Casimir bounds for Fe₇Mo as a sulfide-bridged trigonal prism with both ends capped

Sites 1, 2, 5 are Fe²⁺ (s = 2); sites 3, 4, 6, 7 are Fe³⁺ (s = 5/2); site 8 is Mo³⁺ (s = 3/2). H = Σ J Sᵢ·Sⱼ over 15 bonds (model values, cm⁻¹):
J = 300 on 3–4, 6–7, 6–8, 7–8
J = 200 on 1–3, 1–4, 2–3, 2–4, 5–6, 5–7, 5–8
J = 150 on 3–6, 4–7
J = 100 on 1–2
J = 50 on 2–5
Bound E₀, the lowest of its 648,000 energies, by splitting H into solvable pieces.

Bounds are rounded outwards (lower ones down, upper ones up). Gaps, the slack and its shares come from the printed numbers.

If H is a sum of pieces, E₀ is at least the sum of their lowest eigenvalues. S(A) sums the spins on the sites A, so S(A)² = Σ s(s+1) + 2Σ Sᵢ·Sⱼ. Two such spins of sizes a and b, coupled to c (written a ⊗ b → c), have S(A)·S(B) = [c(c+1) − a(a+1) − b(b+1)]/2. Images are under (3 4)(6 7).

Minimizing each bond, E₀ ≥ −100×2×(2 + 1) − 6×200×2×(5/2 + 1) − 50×2×(2 + 1) − 2×300×(5/2)×(5/2 + 1) − 2×150×(5/2)×(5/2 + 1) − 200×(3/2)×(2 + 1) − 2×300×(3/2)×(5/2 + 1) = −21225. That would need S₃·S(1,2,4,6) = −2×7 − 2×8.75 = −31.5, below its minimum −25.

A star is a site with some of its neighbours. A linear program shares the couplings among stars:
  50 S₂·S(1,3,4,5) ≥ −50×2×(9 + 1) = −1000
  150 S₃·S(1,2,4,6) ≥ −150×(5/2)×(9 + 1) = −3750; likewise S₄·S(1,2,3,7)
  50 S₁·S(2,3,4) ≥ −50×2×(7 + 1) = −800
  50 S₅·S(6,7,8) ≥ −50×2×(13/2 + 1) = −750
  150 S₆·S(5,7,8) ≥ −150×(5/2)×(6 + 1) = −2625; likewise S₇·S(5,6,8)
  150 S₈·S(5,6,7) ≥ −150×(3/2)×(7 + 1) = −1800
Pairs in several pieces get their full J: 2×50 = 100 on 1–2; 150 + 50 = 200 on 1–3, 2–3, 5–6, 5–8; 2×150 = 300 on 3–4, 6–7, 6–8 (and pairs equivalent by symmetry). So E₀ ≥ −1000 − 2×3750 − 800 − 750 − 2×2625 − 1800 = −17100. No weights do better: ⟨Sᵢ·Sⱼ⟩ = −4 on 1–2, 2–5; −6 on 1–3, 1–4, 2–3, 2–4, 5–6, 5–7; −6.75 on 3–4; −6.25 on 3–6, 4–7; −3 on 5–8; −7 on 6–7; −4.5 on 6–8, 7–8 obeys all such inequalities at this energy. But it makes S(1,2,3,4)² = 29.5 + 2×(−4 − 4×6 − 6.75) = −40, below its minimum 0.

Adding triangles and tetrahedra:
  50 S(1,2,3,4)² ≥ 0
  100 S(5,6,7,8)² ≥ 100×(1/2)×(3/2) = 75
  50 S(1,3,4)² ≥ 0
  50 S(2,3,4)² ≥ 0
  50 S(6,7,8)² ≥ 50×(1/2)×(3/2) = 37.5
  50 S₂·S₅ ≥ −50×2×(2 + 1) = −300
  150 S₃·S₆ ≥ −150×(5/2)×(5/2 + 1) = −1312.5; likewise S₄·S₇
Pairs in several pieces get their full J: 2×100 = 200 on 1–3, 2–3; 3×100 = 300 on 3–4; 200 + 100 = 300 on 6–7, 6–8 (and pairs equivalent by symmetry). Subtract the squares' s(s+1) terms, 300×6 + 600×8.75 + 150×3.75 = 7612.5. So E₀ ≥ 75 + 37.5 − 300 − 2×1312.5 − 7612.5 = −10425. Bicliques such as S(1,2)·S(3,4) gain nothing.

S(A)², S(B)² and S(A)·S(B) commute, so mixed pieces are solvable too, bonded or not:
  50 S₃·S(1,2,4,6) + 10 S(1,2,4,6)² is least at 5/2 ⊗ 6 → 7/2: 50×(−17.5) + 10×42 = −455 [2 images]
  100 S₆·S(3,5,7,8) + 22 S(3,5,7,8)² is least at 5/2 ⊗ 11/2 → 3: 100×(−16.25) + 22×35.75 = −838.5 [2 images]
  40 S₈·S(2,5,6,7) + 10 S(2,5,6,7)² is least at 3/2 ⊗ 3 → 3/2: 40×(−6) + 10×12 = −120
  120 S(1,2)·S(3,4) + 30 S(1,2)² + 100 S(3,4)² is least at 4 ⊗ 3 → 1: 120×(−15) + 30×20 + 100×12 = 0
  −40 S₂·S(6,7,8) + 40 S(6,7,8)² is least at 2 ⊗ 1/2 → 5/2: −40×1 + 40×0.75 = −10
  −44 S₃·S(5,7,8) + 18 S(5,7,8)² is least at 5/2 ⊗ 3 → 11/2: −44×7.5 + 18×12 = −114 [2 images]
  −20 S₆·S(1,4) + 5 S(1,4)² is least at 5/2 ⊗ 9/2 → 7: −20×11.25 + 5×24.75 = −101.25 [2 images]
  10 S₂·S₃ ≥ −10×2×(5/2 + 1) = −70; likewise S₂·S₄
  30 S₂·S₅ ≥ −30×2×(2 + 1) = −180
Pairs in several pieces get their full J: 60 + 2×20 = 100 on 1–2; 120 + 50 + 20 + 10 = 200 on 1–3, 2–3; 20 − 20 = 0 on 1–6; 30 + 20 = 50 on 2–5; 2×20 − 40 = 0 on 2–6; 40 − 40 = 0 on 2–8; 200 + 2×50 = 300 on 3–4; 44 − 44 = 0 on 3–5, 3–8; 100 + 50 = 150 on 3–6; 44 + 20 − 20 − 44 = 0 on 3–7; 100 + 44 + 36 + 20 = 200 on 5–6; 2×44 + 40 + 2×36 = 200 on 5–8; 2×100 + 80 + 20 = 300 on 6–7; 100 + 80 + 44 + 40 + 36 = 300 on 6–8 (and pairs equivalent by symmetry). Subtract the squares' s(s+1) terms, 474×8.75 + 210×6 + 120×3.75 = 5857.5. So E₀ ≥ −2×455 − 2×838.5 − 120 − 10 − 2×114 − 2×101.25 − 2×70 − 180 − 5857.5 = −9325.

Any state's mean energy bounds E₀ from above. A collinear state with 2, 4, 6, 8 down frustrates 1–3, 2–4, 5–7, 6–8 and gives −2×1875 − 1125 − 3×1000 − 2×937.5 − 600 − 400 − 200 + 3×1000 + 1125 = −6825. In a coupled state Sᵢ acts as gᵢS(A) (projection theorem), with g = 1 at first. Joining A to B adds the energy K times the product S(A)·S(B), where K = Σ J gᵢgⱼ over the bonds between them:
  Align S(3,7) to 5: g = 1/2.
  Align S(4,6) to 5: g = 1/2.
  S₅ with S₈, 2 ⊗ 3/2 → 1/2: product (0.75 − 6 − 3.75)/2 = −4.5, K = 200, energy −900; g scales by (6 − 4.5)/0.75 = 2 and −1.
  S₁ with S(5,8), 2 ⊗ 1/2 → 5/2: product (8.75 − 6 − 0.75)/2 = 1, K = 0, energy 0; g scales by (6 + 1)/8.75 = 4/5 and 1/5.
  S(3,7) with S(4,6), 5 ⊗ 5 → 0: product (0 − 30 − 30)/2 = −30, K = 2×300×(1/2)×(1/2) + 2×150×(1/2)×(1/2) = 225, energy −6750.
  S(1,5,8) with S₂, 5/2 ⊗ 2 → 1/2: product (0.75 − 8.75 − 6)/2 = −7, K = 100×(4/5) + 50×(2/5) = 100, energy −700.
So E₀ ≤ −900 − 6750 − 700 = −8350, with S = 1/2 carried by S(1,2,5,8).

method | certified E₀ | relative gap to −8689.8
15 bonds | ≥ −21225.0 | 144%
+ 74 stars | ≥ −17100.0 | 96.8%
+ 10 triangles and tetrahedra | ≥ −10425.0 | 20%
+ 9 bicliques | ≥ −10425.0 | 20%
14 pieces as above | ≥ −9325.0 | 7.3%
best mixed pieces found (0.7 s) | ≥ −9140.4 | 5.2%
SDP, ⟨O†O⟩ ≥ 0 for O linear in the spins (18 moments, <0.1 s) | ≥ −10134.6 | 17%
SDP, O quadratic (244 moments, 0.3 s) | ≥ −8886.5 | 2.3%
collinear | ≤ −6825.0 | 21%
coupled | ≤ −8350.0 | 3.9%
matrix-product state (80 multiplets kept, S = 1/2, 2 s) | ≤ −8689.8 | 0

Uncertified ⟨Sᵢ·Sⱼ⟩, averaged over images, in the matrix-product state (coupled state in brackets): 3.68 (−5.60) on 1–2, −3.35 (0.00) on 1–3, −3.23 (0.00) on 2–3, −4.85 (−2.80) on 2–5, −3.09 (−7.50) on 3–4, −6.68 (−7.50) on 3–6, −3.16 (0.00) on 5–6, 2.67 (−4.50) on 5–8, −3.09 (−7.50) on 6–7, −2.66 (0.00) on 6–8. The last split's slack, −8689.8 + 9325 = 635.2, divides among its pieces by how far their means in that state (from unrounded correlations) exceed their minima:
piece | mean | minimum | share with images
120 S(1,2)·S(3,4) + 30 S(1,2)² + 100 S(3,4)² | 134 | 0 | 21%
100 S₆·S(3,5,7,8) + 22 S(3,5,7,8)² | −794 | −838.5 | 14%
−20 S₆·S(1,4) + 5 S(1,4)² | −59 | −101.25 | 13%
−40 S₂·S(6,7,8) + 40 S(6,7,8)² | 71 | −10 | 13%
10 S₂·S₃ | −32 | −70 | 12%
−44 S₃·S(5,7,8) + 18 S(5,7,8)² | −85 | −114 | 9%
50 S₃·S(1,2,4,6) + 10 S(1,2,4,6)² | −431 | −455 | 8%
30 S₂·S₅ | −146 | −180 | 5%
40 S₈·S(2,5,6,7) + 10 S(2,5,6,7)² | −90 | −120 | 5%